Sum-rule bounds on the frontier π polarizability of acridine

Acridine, C₁₃H₉N, has the SMILES c1ccc2nc3ccccc3cc2c1, whose order numbers its heavy atoms. It is held planar, with these (y, z) in Å and their images under y → −y: C1 (−3.64, 0.57), C2 (−3.59, −0.86), C3 (−2.38, −1.51), C4 (−1.15, −0.78), N5 (0, −1.47), C10 (2.49, 1.31), C11 (1.21, 0.66), C12 (0, 1.36). Hydrogens lie on the outer bisectors, with C–H = 1.09 Å. Ĥ is the Coulomb Hamiltonian of 8 of its 14 valence π electrons (86 electrons in all are frozen) in 9 orbitals: π₄² π₅² π₆² π₇² of Hartree–Fock (RHF) in 6-31G, and the lowest 5 of the 7 virtual π combinations closest to the STO-3G space. Its rounded integrals define a finite-basis problem, not the continuum one. Energies are in Eh, with totals counted from E(RHF) = −551.783 Eh. The Fock levels are π₄ −0.415 (20% on C12), π₅ −0.349, π₆ −0.318 (16% each on C11 and C13), π₇ −0.276 (15% on N5), π₈ 0.112 (22% on C12), π₉ 0.188 (16% each on C4 and C6), π₁₀ 0.233, π₁₁ 0.293 (17% on N5) and π₁₂ 0.314 (16% each on C2 and C8). Percentages are uncertified weights of orbitals on atoms and, below, of vectors in excitations i → a of the RHF determinant (only the largest are listed).

ψ is the lowest of 2676 ¹A₁ states (in C₂v). An excited state n, at ω above it, has strength s = |⟨n|Y|ψ⟩|², where Y sums the electrons' coordinates. Bound α_yy = 2Σs/ω, and likewise α_zz, in atomic units, from the sums m_k = Σsωᵏ, which are expectation values in ψ, and a sharp floor under ω. Bounds are rounded outwards. Widths are taken from the printed bounds; other table entries, intermediate steps and diagnostics use unrounded values.

Y takes ψ into 2616 excited ¹B₂ states, as 43% π₆ → π₈ and 38% π₇ → π₉. The lowest (56% π₆ → π₈) has ω ≥ Δ = 0.235. Both ψ and Δ come from an untimed diagonalization, and are then verified. The sums are m₀ = 18.4667, m₁ = 6.44074, m₂ = 2.36222 and m₃ = 0.955559. Putting every ω at Δ gives Unsöld's α_yy ≤ 2m₀/Δ = 36.933/0.235 ≈ 158. The mean is a₁ = m₁/m₀ = 0.34878, so by convexity α_yy ≥ 36.933/0.34878 ≈ 105.8. With the variance b₁² = m₂/m₀ − a₁² ≈ 0.00627, the worst case is a 2×2 matrix with elements a₁, b₁ and a* that has one level at Δ. That needs a* = 0.235 + 0.00627/(0.34878 − 0.235) ≈ 0.2901, so α_yy ≤ 36.933/(0.34878 − 0.00627/0.2901) ≈ 112.9. From m₃ the true element is a₂ ≈ 0.7879, and 36.933/(0.34878 − 0.00627/0.7879) ≈ 108.3 is a lower bound again. In general the sums through m_2k fix k Lanczos steps, and α_yy = 2m₀/(a₁ − b₁²/(a₂ − b₂²/…)). As the derivatives of 1/ω alternate in sign, this is too low when cut off after a_k (Gauss), and too high when closed by the a* that puts a pole at Δ (Radau):
k | a_k | b_k | a* | α_yy ≥ | ≤ | width/middle
1 | 0.3488 | 0.07920 | 0.2901 | 105.8 | 112.9 | 6.5%
2 | 0.7879 | 0.3158 | 0.4353 | 108.3 | 109.5 | 1.1%
3 | 0.9551 | 0.4485 | 0.6219 | 108.75 | 109.01 | 0.24%
4 | 1.170 | 0.5438 | 0.7751 | 108.858 | 108.931 | 0.067%
5 | 1.350 | 0.6730 | 1.023 | 108.890 | 108.914 | 0.022%

The 5 steps take 34 ms. At k = 2, Gauss puts the rounded strengths 17.92 at 0.335 and 0.55 at 0.802, and Radau 2.25 at 0.235, 16.00 at 0.356 and 0.21 at 0.981. The uncertified spectrum's main lines are 0.608 at 0.236 (56% π₆ → π₈), 15.6 at 0.332 (57% π₇ → π₉) and 0.840 at 0.494 (41% π₅ → π₁₂). Radau's pole at Δ gives 18% of its bound, but the real level only 4.7% of α_yy. The upper side has 48% of the unrounded slack. The oscillator strengths sum to 2m₁ = 12.9, against 8 active electrons, and Kirkwood's continuum formula 4m₀²/8 = 170.5 is no lower bound here: it exceeds the upper one.

Z takes ψ into 2675 excited ¹A₁ states, as 29% π₇ → π₈, 26% π₆ → π₉ and 24% π₅ → π₁₀. The lowest (83% π₇ → π₈) has ω ≥ Δ = 0.250. Here m₀ = 8.558, so α_zz ≤ 17.12/0.250 ≈ 68.5, and then:
k | a_k | b_k | a* | α_zz ≥ | ≤ | width/middle
1 | 0.4075 | 0.1067 | 0.3224 | 42.0 | 46.0 | 9.1%
2 | 0.5605 | 0.2856 | 0.5927 | 44.21 | 44.99 | 1.7%
3 | 0.8097 | 0.3468 | 0.8041 | 44.72 | 44.89 | 0.38%
4 | 1.130 | 0.4668 | 0.9181 | 44.828 | 44.862 | 0.076%

By each table's last row, the difference α_yy − α_zz lies in [64.028, 64.086], and its sign is settled at k = 1. At a frequency ν < 0.235, 2/ω becomes 1/(ω − ν) + 1/(ω + ν). At k = 5, the ν² coefficient of α_yy lies in [993.8, 999.2], and α_yy(ν) in:
ν | k = 1 | k = 2 | k = 5
0.07 | [110.3, 119.8] | [113.2, 114.9] | [113.999, 114.059]
0.14 | [126, 150] | [131.0, 136.4] | [132.88, 133.30]
0.21 | [166, 340] | [177, 234] | [185, 197]